Model of an ion on its carrier and first blue sideband: fourth level of a sector

A doublet (σz = ±1, σ₊ = σ₋† = |↑⟩⟨↓|) couples to an untruncated oscillator a. In units of a's quantum,
H = a†a + 2.5σz + 1.5(σ₊ + σ₋) + 0.8(a†σ₊ + aσ₋).
Enclose the fourth-lowest eigenvalue E among the states that H connects to |0,↑⟩ (no quanta).

Bounds are rounded outwards (lower ones down, upper ones up). Gaps and percentage errors come from the printed numbers.

aσ₋ annihilates |0,↑⟩, and σ₋ and a†σ₊ alternately generate |0,↑⟩, |0,↓⟩, |1,↑⟩, |1,↓⟩, |2,↑⟩, …. In this chain d(n) = ⟨n|H|n⟩ and β(n) = ⟨n−1|H|n⟩², counting sites from 0.
|j,↑⟩: d(2j) = j + 2.5, β(2j) = 0.64j.
|j,↓⟩: d(2j+1) = j − 2.5, β(2j+1) = 2.25.
Thus d = 2.5, −2.5, 3.5, −1.5, 4.5, −0.5, 5.5, 0.5, … and β = 0, 2.25, 0.64, 2.25, 1.28, 2.25, 1.92, 2.25, ….

For any weight q > 0, a link can lower the energy by at most qψ(n)² + (β/q)ψ(n−1)², by a completed square. So H ≥ diag R, with R(n) = d(n) − q(n) − β(n+1)/q(n+1) and q(0) = 0. For the tail, q(2j) = 0.8j and q(2j+1) = 0.9 give
R(2j) = j + 2.5 − 0.8j − 2.5 = 0.2j,
R(2j+1) = j − 2.5 − 0.9 − 0.8 = j − 4.2.
Beyond site 13, R(n) ≥ R(14) = 1.4 ≥ x = −0.268, so there the pivots of H − x, eliminated inwards by p(n) = d(n) − x − β(n+1)/p(n+1), are at least q(n). From q(14) = 5.6, rounding down:
p(13): 3.768 − 4.48/5.6 → 2.968
p(12): 8.768 − 2.25/2.968 → 8.009
p(11): 2.768 − 3.84/8.009 → 2.288
p(10): 7.768 − 2.25/2.288 → 6.784
p(9): 1.768 − 3.2/6.784 → 1.296
p(8): 6.768 − 2.25/1.296 → 5.031
p(7): 0.768 − 2.56/5.031 → 0.259
p(6): 5.768 − 2.25/0.259 → −2.92
p(5): −0.232 + 1.92/2.92 → 0.425
p(4): 4.768 − 2.25/0.425 → −0.527
p(3): −1.232 + 1.28/0.527 → 1.196
p(2): 3.768 − 2.25/1.196 → 1.886
p(1): −2.232 − 0.64/1.886 → −2.572
p(0): 2.768 + 2.25/2.572 → 3.642
With three negative pivots, Sylvester's law of inertia allows at most three levels below x, so E ≥ −0.268.

Cutting the chain after site 13 can only raise each level (Ritz). At x = −0.266, rounding up:
p(13): 3.766 → 3.766
p(12): 8.766 − 2.25/3.766 → 8.169
p(11): 2.766 − 3.84/8.169 → 2.296
p(10): 7.766 − 2.25/2.296 → 6.787
p(9): 1.766 − 3.2/6.787 → 1.295
p(8): 6.766 − 2.25/1.295 → 5.029
p(7): 0.766 − 2.56/5.029 → 0.257
p(6): 5.766 − 2.25/0.257 → −2.988
p(5): −0.234 + 1.92/2.988 → 0.409
p(4): 4.766 − 2.25/0.409 → −0.735
p(3): −1.234 + 1.28/0.735 → 0.508
p(2): 3.766 − 2.25/0.508 → −0.663
p(1): −2.234 + 0.64/0.663 → −1.268
p(0): 2.766 + 2.25/1.268 → 4.541
Four are negative, so E < −0.266.

Likewise, with more digits and enough sites to converge, for levels 1 to 5:
level | uncoupled | lower | upper
1 | −2.5 | −3.0380 | −3.0379
2 | −1.5 | −2.1148 | −2.1147
3 | −0.5 | −1.1910 | −1.1909
4 | 0.5 | −0.2664 | −0.2663
5 | 1.5 | 0.6589 | 0.6590
Levels 1 and 2 stay at least 0.923 apart.

Levels 3 to 5 have the mean spacing D ≈ 0.925. Each row is a separate certificate, whose pivots keep more digits than the worked ones.
last site kept | lower (pivots) | upper (chain cut there) | gap/D | time
3 | −2.20 (tail) | 4.04 | 6.7 | 3 ms
5 | −1.20 (tail) | 2.88 | 4.4 | 4 ms
7 | −0.51 | 0.18 | 0.75 | 3 ms
10 | −0.281 | −0.260 | 0.023 | 4 ms
13 | −0.266375 | −0.266347 | 3.0e-5 | 3 ms
16 | −0.266362511 | −0.266362477 | 3.7e-8 | 4 ms
(tail): set by the least R further out.

The uncertified eigenvector's largest weights are 69.9% on |3,↓⟩, 9.5% on |2,↓⟩ and 9.5% on |4,↓⟩, with ⟨a†a⟩ ≈ 3.08 and ⟨σz⟩ ≈ −0.789. Second-order perturbation theory about site 7 gives 0.5 − 2.25/5 − 2.56/6 ≈ −0.377, which is too low by 12% of D.